The best order of 7 unequal line charges in a linear harmonic trap

7 classical particles move on the x axis: 3 of kind A (charge q = 3, trap energy 1.5x²), 3 of kind B (charge q = 4, trap energy 2x²) and 1 of kind C (charge q = 6, trap energy 3x²). A pair at distance r adds −qq′ ln r. Find the order in the ground state, and enclose its energy E₀.

Bounds, including the cost of other orders, are rounded outwards (lower ones down, upper ones up), and the closest rival's energy down and its slack up. Percentages come from the printed bounds.

Clusters first. Write each trap energy as kx²/2. The k total 27, so Lagrange's identity bounds the trap energy below by Σ_pairs kk′r²/54, and each pair can be minimized alone.
pair | number | energy | best r | minimum
AA | 3 | (1/6)r² − 9 ln r | 5.196 | −10.3313
AB | 9 | (2/9)r² − 12 ln r | 5.196 | −13.7750
AC | 3 | (1/3)r² − 18 ln r | 5.196 | −20.6625
BB | 3 | (8/27)r² − 16 ln r | 5.196 | −18.3667
BC | 3 | (4/9)r² − 24 ln r | 5.196 | −27.5500
So E₀ ≥ −354.71. The sum of a triple's three such pair energies has the minimum (certified as below) AAA −27.87464 (×1), ABA −34.25532 (×9), ACA −47.31957 (×3), ABB −41.43981 (×9), ACB −56.55639 (×9), BBB −49.55491 (×1), BCB −66.64943 (×3). Each pair lies in 5 triples, and dividing the total by 5 gives E₀ ≥ −321.93. The 35 clusters of 4, divided by 10, give −300.13. The 21 clusters of 5, divided by 10, give −284.91.

In a fixed order each pair energy is convex in x′ − x, so it lies above its tangent at trial positions, a constant force qq′/r. The particles then decouple. With G the net force on one from the others, minimizing kx²/2 − Gx gives E ≥ E_trial − Σ (kx − G)²/(2k) for that whole order. Take AABCBBA at −5.47, −3.85, −2.23, −0.2, 1.82, 3.61, 5.45. For each later particle, a row gives the distance, the pair energy and the force on that particle.
A₁ | 1.62, −4.341835, 5.5556 | 3.24, −14.10688, 3.7037 | 5.27, −29.916547, 3.4156 | 7.29, −23.838043, 1.6461 | 9.08, −26.47289, 1.3216 | 10.92, −21.515364, 0.8242
A₂ | 1.62, −5.789114, 7.4074 | 3.65, −23.305089, 4.9315 | 5.67, −20.822269, 2.1164 | 7.46, −24.114665, 1.6086 | 9.3, −20.07013, 0.9677
B₃ | 2.03, −16.992859, 11.8227 | 4.05, −22.37947, 3.9506 | 5.84, −28.235693, 2.7397 | 7.68, −24.463435, 1.5625
C₄ | 2.02, −16.87434, 11.8812 | 3.81, −32.103101, 6.2992 | 5.65, −31.1698, 3.1858
B₅ | 1.79, −9.31545, 8.9385 | 3.63, −15.470792, 3.3058
B₆ | 1.84, −7.317187, 6.5217
particle | G | kx | slack
A₁ | −16.4668 | −16.41 | 0.00054
A₂ | −11.476 | −11.55 | 0.00091
B₃ | −8.9644 | −8.92 | 0.00025
C₄ | −1.1964 | −1.2 | 1.1×10⁻⁶
B₅ | 7.35 | 7.28 | 0.00061
B₆ | 14.3859 | 14.44 | 0.00037
A₇ | 16.3677 | 16.35 | 5.2×10⁻⁵
The rows' pair energies sum to −120.191559 − 94.101267 − 92.071457 − 80.147241 − 24.786242 − 7.317187, and the trap adds 154.423650. The minimum for AABCBBA is therefore in [−264.1941, −264.1913].

trial for AABCBBA | lower | upper | gap/(Σ_pairs qq′)
equal spacing 1.8 from −5.5, matched to the equilibrium | −267.4 | −263.0 | 1.4%
equilibrium rounded to 0.1 | −264.31 | −264.15 | 0.052%
equilibrium rounded to 0.01 | −264.1941 | −264.1913 | 0.00091%
equilibrium rounded to 0.001 | −264.1918301 | −264.1918212 | 2.9×10⁻⁶%
Here Σ_pairs qq′ = 309. Measured from the final upper bound, the cluster bounds leave 29%, 19%, 12% and 6.7%.

The closest rival, AABBCBA, taken at −5.48, −3.86, −2.26, −0.56, 1.45, 3.58, 5.44, has the unbalanced forces −0.027, 0.029, 0.088, −0.078, −0.082, 0.038, −0.007, so it can't go below its energy less its slack, −264.081 − 0.003 = −264.084. Certifying all 70 orders (up to reflection) at their equilibria, in interval arithmetic, took 0.08 s. The table has the lowest 14 and the highest two.
rank | order | spacings | E, at least
1 | AABCBBA | 1.63, 1.61, 2.03, 2.02, 1.78, 1.84 | −264.1918232
2 | AABBCBA | 1.62, 1.60, 1.69, 2.01, 2.14, 1.86 | −264.081
3 | ABACBBA | 1.84, 1.59, 1.84, 2.02, 1.78, 1.84 | −264.074
4 | AACBBBA | 1.65, 1.96, 2.01, 1.68, 1.77, 1.84 | −264.045
5 | ABABCBA | 1.83, 1.57, 1.50, 2.00, 2.13, 1.86 | −263.939
6 | ABBACBA | 1.84, 1.76, 1.50, 1.81, 2.13, 1.86 | −263.916
7 | AABCBAB | 1.63, 1.61, 2.03, 2.02, 1.58, 1.77 | −263.848
8 | AAACBBB | 1.62, 1.42, 1.84, 2.01, 1.75, 1.98 | −263.762
9 | AABBCAB | 1.62, 1.60, 1.69, 2.01, 1.92, 1.79 | −263.761
10 | AABCABB | 1.63, 1.61, 2.03, 1.82, 1.56, 1.97 | −263.749
11 | ABACBAB | 1.84, 1.59, 1.83, 2.01, 1.58, 1.77 | −263.729
12 | ABBCAAB | 1.84, 1.78, 2.02, 1.83, 1.39, 1.76 | −263.717
13 | AACBBAB | 1.65, 1.96, 2.01, 1.68, 1.57, 1.76 | −263.696
14 | AAABCBB | 1.61, 1.41, 1.51, 2.00, 2.10, 2.00 | −263.684
69 | BBBAAAC | 1.97, 1.72, 1.46, 1.28, 1.33, 2.01 | −261.71
70 | BBAAABC | 1.96, 1.53, 1.28, 1.28, 1.50, 2.23 | −261.61
The first equilibrium's energy is at most −264.1918231. So −264.1918232 ≤ E₀ ≤ −264.1918231, and the ground state is AABCBBA. Any inequivalent order costs at least 0.11 more, about 0.036% of Σ_pairs qq′.